Bounds without integrals for a particle on the 4-sphere

(a) A particle on the unit 4-sphere has H = −∇² + V with V = −cos θ − 10 cos²θ (ħ²/2m = 1), where θ is the angle from a pole. E₀ is its lowest energy. Enclose E₀ between the extremes of local energies.
(b) As in (a), with V = −4 cos θ − 10 cos²θ.
(c) As in (a), with V = −6 cos θ − 10 cos²θ.

Bounds are rounded outwards (lower ones down, upper ones up). Gaps and percentages come from the rounded numbers as printed.

(a) The ground state has no node, so work among functions of θ alone. Here ∇²ψ = ψ″ + 3ψ′ cot θ, with weight sin³θ. With c = cos θ ∈ [−1, 1], V = −10c² − c.

The positive function φ = exp(−∫W dθ) has the local energy U = Hφ/φ = V + div W − W², where div W = W′ + 3W cot θ. Barta's inequality gives E₀ ≥ inf U. If φ has finite energy, its energy is an average of U, so E₀ ≤ sup U too.

With W = (bc + a) sin θ, U = b²c⁴ + 2abc³ + (a² − b² + 5b − 10)c² + (−2ab + 4a − 1)c − a² − b, and inf U is largest near a = 0.458 and b = 1.95. For W = (2c + 1/2) sin θ,
  div W = 10c² + 2c − 2 and W² = −4c⁴ − 2c³ + 15c²/4 + 2c + 1/4
  U = 4c⁴ + 2c³ − 15c²/4 − c − 9/4
  U + 13/4 = 4c⁴ + 2c³ − 15c²/4 − c + 1 = 4(c² + c/4 − 1/2)² ≥ 0
so E₀ ≥ −13/4 = −3.25.

The same form can make sup U small instead. For W = (5c/6 + 4/3) sin θ,
  div W = 25c²/6 + 16c/3 − 5/6 and W² = −25c⁴/36 − 20c³/9 − 13c²/12 + 20c/9 + 16/9
  U = 25c⁴/36 + 20c³/9 − 19c²/4 + 19c/9 − 47/18
  −7/3 − U = (1 − c)[(c − 1/4)²(25c/36 + 91/72) + 2(c − 239/768)² + 167/32768] ≥ 0
so E₀ ≤ −7/3 < −2.33. Here φ is smooth and bounded.

With W = (kc² + bc + a) sin θ, U = k²c⁶ + 2bkc⁵ + (2ak + b² − k²)c⁴ + (2ab − 2bk + 6k)c³ + (a² − 2ak − b² + 5b − 10)c² + (−2ab + 4a − 2k − 1)c − a² − b, and inf U is largest near a = 0.466, b = 2.19 and k = −0.539. For W = (−c²/2 + 11c/5 + 1/2) sin θ,
  div W = −3c³ + 11c² + 3c − 11/5 and W² = −c⁶/4 + 11c⁵/5 − 409c⁴/100 − 22c³/5 + 409c²/100 + 11c/5 + 1/4
  U = c⁶/4 − 11c⁵/5 + 409c⁴/100 + 7c³/5 − 309c²/100 − c/5 − 49/20
  U + 61/20 = (c + 3/5)²[(c − 3/5)²[(1 − c)(39/20 − c/4) + 91/50] + (1/2)(c − 98/125)² + 539/281250] + (49/1125)(c − 3/70)² ≥ 0
so E₀ ≥ −61/20 = −3.05.

The same form can make sup U small instead. For W = (−2c²/3 + 11c/6 + 9/10) sin θ,
  div W = −4c³ + 55c²/6 + 74c/15 − 11/6 and W² = −4c⁶/9 + 22c⁵/9 − 103c⁴/60 − 517c³/90 + 304c²/225 + 33c/10 + 81/100
  U = 4c⁶/9 − 22c⁵/9 + 103c⁴/60 + 157c³/90 − 983c²/450 + 19c/30 − 793/300
  −129/50 − U = (c − 1/5)²[(c + 1)[(c − 3/4)²(92/45 − 4c/9) + (151/750 − 14c/75)] + 1/250] + (57/6250 − 16c/3125) ≥ 0
so E₀ ≤ −129/50 = −2.58. Here φ is smooth and bounded.

So −3.05 ≤ E₀ ≤ −2.58, a gap of 5.7% of the zero-point energy (8.25). Numerically (uncertified) E₀ ≈ −2.755. On the same scale the lower bounds −3.25 and −3.05 miss it by 6.0% and 3.6%, and the upper bounds −2.33 and −2.58 by 5.2% and 2.1%.

(b) With c = cos θ ∈ [−1, 1], V = −10c² − 4c.

With W = (bc + a) sin θ, U = b²c⁴ + 2abc³ + (a² − b² + 5b − 10)c² + (−2ab + 4a − 4)c − a² − b, and inf U is largest near a = 1.17 and b = 1.48. For W = (8c/5 + 6/5) sin θ,
  div W = 8c² + 24c/5 − 8/5 and W² = −64c⁴/25 − 96c³/25 + 28c²/25 + 96c/25 + 36/25
  U = 64c⁴/25 + 96c³/25 − 78c²/25 − 76c/25 − 76/25
  U + 121/25 = (c − 5/8)²[(c + 1)(64c/25 + 112/25) + 13/125] + (12/125)(c − 5/16)² ≥ 0
so E₀ ≥ −121/25 = −4.84.

The same form can make sup U small instead. For W = (2c/5 + 31/15) sin θ,
  div W = 2c² + 124c/15 − 2/5 and W² = −4c⁴/25 − 124c³/75 − 37c²/9 + 124c/75 + 961/225
  U = 4c⁴/25 + 124c³/75 − 35c²/9 + 196c/75 − 1051/225
  −823/200 − U = (c − 1/2)²[(1 − c)(4c/25 + 148/75) + 88/2025] + (8/81)(c − 29/40)² ≥ 0
so E₀ ≤ −823/200 < −4.11. Here φ is smooth and bounded.

So −4.84 ≤ E₀ ≤ −4.11, a gap of 7.5% of the zero-point energy (9.77). Numerically (uncertified) E₀ ≈ −4.228. On the same scale the lower bound misses it by 6.3%, and the upper by 1.2%.

(c) With c = cos θ ∈ [−1, 1], V = −10c² − 6c.

With W = (bc + a) sin θ, U = b²c⁴ + 2abc³ + (a² − b² + 5b − 10)c² + (−2ab + 4a − 6)c − a² − b, and inf U is largest near a = 1.63 and b = 1.15. For W = (5c/4 + 13/8) sin θ,
  div W = 25c²/4 + 13c/2 − 5/4 and W² = −25c⁴/16 − 65c³/16 − 69c²/64 + 65c/16 + 169/64
  U = 25c⁴/16 + 65c³/16 − 171c²/64 − 57c/16 − 249/64
  U + 6 = (c − 2/3)²[(c + 1)(25c/16 + 55/12) + 23/192] + (1/8)(c − 5/54)² + 841/46656 ≥ 0
so E₀ ≥ −6.

The same form can make sup U small instead. For W = (c/4 + 12/5) sin θ,
  div W = 5c²/4 + 48c/5 − 1/4 and W² = −c⁴/16 − 6c³/5 − 2279c²/400 + 6c/5 + 144/25
  U = c⁴/16 + 6c³/5 − 1221c²/400 + 12c/5 − 601/100
  −1079/200 − U = (c − 2/3)²[(1 − c)(c/16 + 323/240) + 7/300] + (7/1080 − 11c/2700) ≥ 0
so E₀ ≤ −1079/200 < −5.39. Here φ is smooth and bounded.

So −6.00 ≤ E₀ ≤ −5.39, a gap of 5.8% of the zero-point energy (10.5). Numerically (uncertified) E₀ ≈ −5.462. On the same scale the lower bound misses it by 5.1%, and the upper by 0.69%.